Ground-state bootstrap of a double well coupled to three harmonic modes

On the whole of ℝ⁴, with ħ = 1, H = ½(p_x² + p_y² + p_z² + p_w²) + V and
  V = (x² − 1)² + (y − x)² + 3z² + 0.5x²z² + 0.5w² + x²w².
Bound the ground energy E₀ on both sides.

Bounds, including derived ones, are rounded outwards (lower ones down, upper ones up). Widths, growth factors and percentages come from the printed numbers, and keep two significant digits.

Expanded, V = x⁴ + 0.5x²z² + x²w² − x² − 2xy + y² + 3z² + 0.5w² + 1. The ground state is invariant under w → −w, z → −z and (x, y) → (−x, −y). The partial derivatives of V are
  V_x = 4x³ + xz² + 2xw² − 2x − 2y
  V_y = −2x + 2y
  V_z = x²z + 6z
  V_w = 2x²w + w
Stationarity, ⟨[H, O]⟩ = 0, gives
  O = xp_x: ⟨p_x²⟩ = 4⟨x⁴⟩ + ⟨x²z²⟩ + 2⟨x²w²⟩ − 2⟨x²⟩ − 2⟨xy⟩
  O = yp_y: ⟨p_y²⟩ = −2⟨xy⟩ + 2⟨y²⟩
  O = zp_z: ⟨p_z²⟩ = ⟨x²z²⟩ + 6⟨z²⟩
  O = wp_w: ⟨p_w²⟩ = 2⟨x²w²⟩ + ⟨w²⟩
  O = xp_y − yp_x: −4⟨x³y⟩ − ⟨xyz²⟩ − 2⟨xyw²⟩ − 2⟨x²⟩ + 4⟨xy⟩ + 2⟨y²⟩ = 0
So E₀ = ⟨ε⟩, with ε = 3x⁴ + 1.5x²z² + 3x²w² − 2x² − 4xy + 2y² + 6z² + w² + 1.

Every state has ⟨O†O⟩ ≥ 0, and the ground state also has ⟨O†[H, O]⟩ ≥ 0, as O cannot lower its energy. For O = ∂_x + W, with a polynomial W, these are ⟨P⟩ ≥ 0 and ⟨N⟩ ≥ 0, where
  P = xV_x + W² − W_x, N = ½V_xx − 2WV_x + 0.5|∇W|², and likewise in the other variables.

From below:
  O = ∂_x + 1.1x − 0.8y: P₁ = 4x⁴ + x²z² + 2x²w² − 0.79x² − 3.76xy + 0.64y² − 1.1
  O = ∂_y − 0.8x + 1.1y: P₂ = 0.64x² − 3.76xy + 3.21y² − 1.1
  O = ∂_z + 2.3z: P₃ = x²z² + 11.29z² − 2.3
  O = ∂_w + 0.9w: P₄ = 2x²w² + 1.81w² − 0.9
  ε − 0.5P₁ − 0.5P₂ − 0.5P₃ − 0.5P₄ = x⁴ + 0.5x²z² + x²w² − 1.925x² − 0.24xy + 0.075y² + 0.355z² + 0.095w² + 3.7
This equals 2.55 + 0.355z² + 0.5x²z² + 0.095w² + x²w² + Σ vᵀGv, where the positive pivots of G's Gaussian elimination show that it is a sum of squares:
  v = (x², 1), G = [1, −1.0625; −1.0625, 1.15], pivots ≈ 1.0, 0.021
  v = (y, x), G = [0.075, −0.12; −0.12, 0.2], pivots ≈ 0.075, 0.0080
Hence E₀ ≥ 2.55.

Give weight 1 to x, z and w and weight 2 to y and each momentum. Both conditions, for all O up to a total weight, and stationarity, for products of two such O, form a semidefinite program in the moments. Its least and greatest ⟨H⟩ bound E₀, and its duals are checked exactly. The width between the bounds is relative to the zero-point energy, E₀ − min V ≈ 3.74.

constraints | free moments | lower | upper | width | seconds
⟨V⟩ with position moments only | 11 | 0 | none | — | 0.2
weight 2, without ⟨O†[H, O]⟩ ≥ 0 | 11 | 2.79 | none | — | 0.2
weight 2 (15 operators) | 11 | 2.79 | 4.22 | 0.38 | 0.3
weight 3 (40 operators) | 39 | 3.717 | 3.92 | 0.054 | 0.6
weight 4 (100 operators) | 90 | 3.74364 | 3.7459 | 6.0×10⁻⁴ | 4
weight 5 (216 operators) | 220 | 3.7440012 | 3.744030 | 7.7×10⁻⁶ | 79

Trial states give E₀ ≤ 3.96 (Hartree product) and E₀ ≤ 3.7440102 (20 oscillator states a variable). The bootstrap's upper bound passes the first at weight 3.

With constraints left out at weight 4, each bound's distance from the opposite end of the best interval, [3.7440012, 3.7440102], grows by the factor in brackets:

restriction | lower | upper
momenta appear in no product | 3.702 (×110) | 4.06 (×170)
no O above weight 2 mixes variables | 3.712 (×86) | 3.94 (×100)
no O of weight 4 acts on x | 3.722 (×59) | 3.87 (×66)
no O of weight 4 acts on y | 3.7421 (×5.2) | 3.774 (×16)
no O of weight 4 acts on w | 3.7409 (×8.4) | 3.763 (×10)

The same constraints bound other means. The further columns are uncertified.

mean of | certified at weight 4 | a loose optimum at weight 2, without ⟨O†[H, O]⟩ ≥ 0 | Hartree product state
x² | [0.4480, 0.4512] | 1.036 | 0.33
y² | [0.5746, 0.5781] | 1.09 | 0.35
z² | [0.19711, 0.19717] | 0.20 | 0.20
w² | [0.37685, 0.37782] | 0.50 | 0.39
xy | [0.2702, 0.2736] | 0.82 | 0 within 10⁻⁴
z²w² | [0.07456, 0.07478] | not fixed | 0.077
y²w² | [0.20595, 0.20691] | not fixed | 0.14
x⁴ | [0.4803, 0.4839] | 1.073 | 0.28
p_x² | [0.8647, 0.8692] | 0.59 | 0.79

The loose optimum has ⟨x⁴⟩/⟨x²⟩² = 1.00, as if |x| took a single value, while the true ratio is in [2.359, 2.412]. The variance of w is at least 0.376, so the dipole sum rule makes its polarizability at least 4 × 0.376² ≥ 0.565. A Gaussian with variances 0.31, 0.35, 0.2 and 0.39 gives E₀ ≤ 3.982, above the best upper bound by 6.4% of the zero-point energy.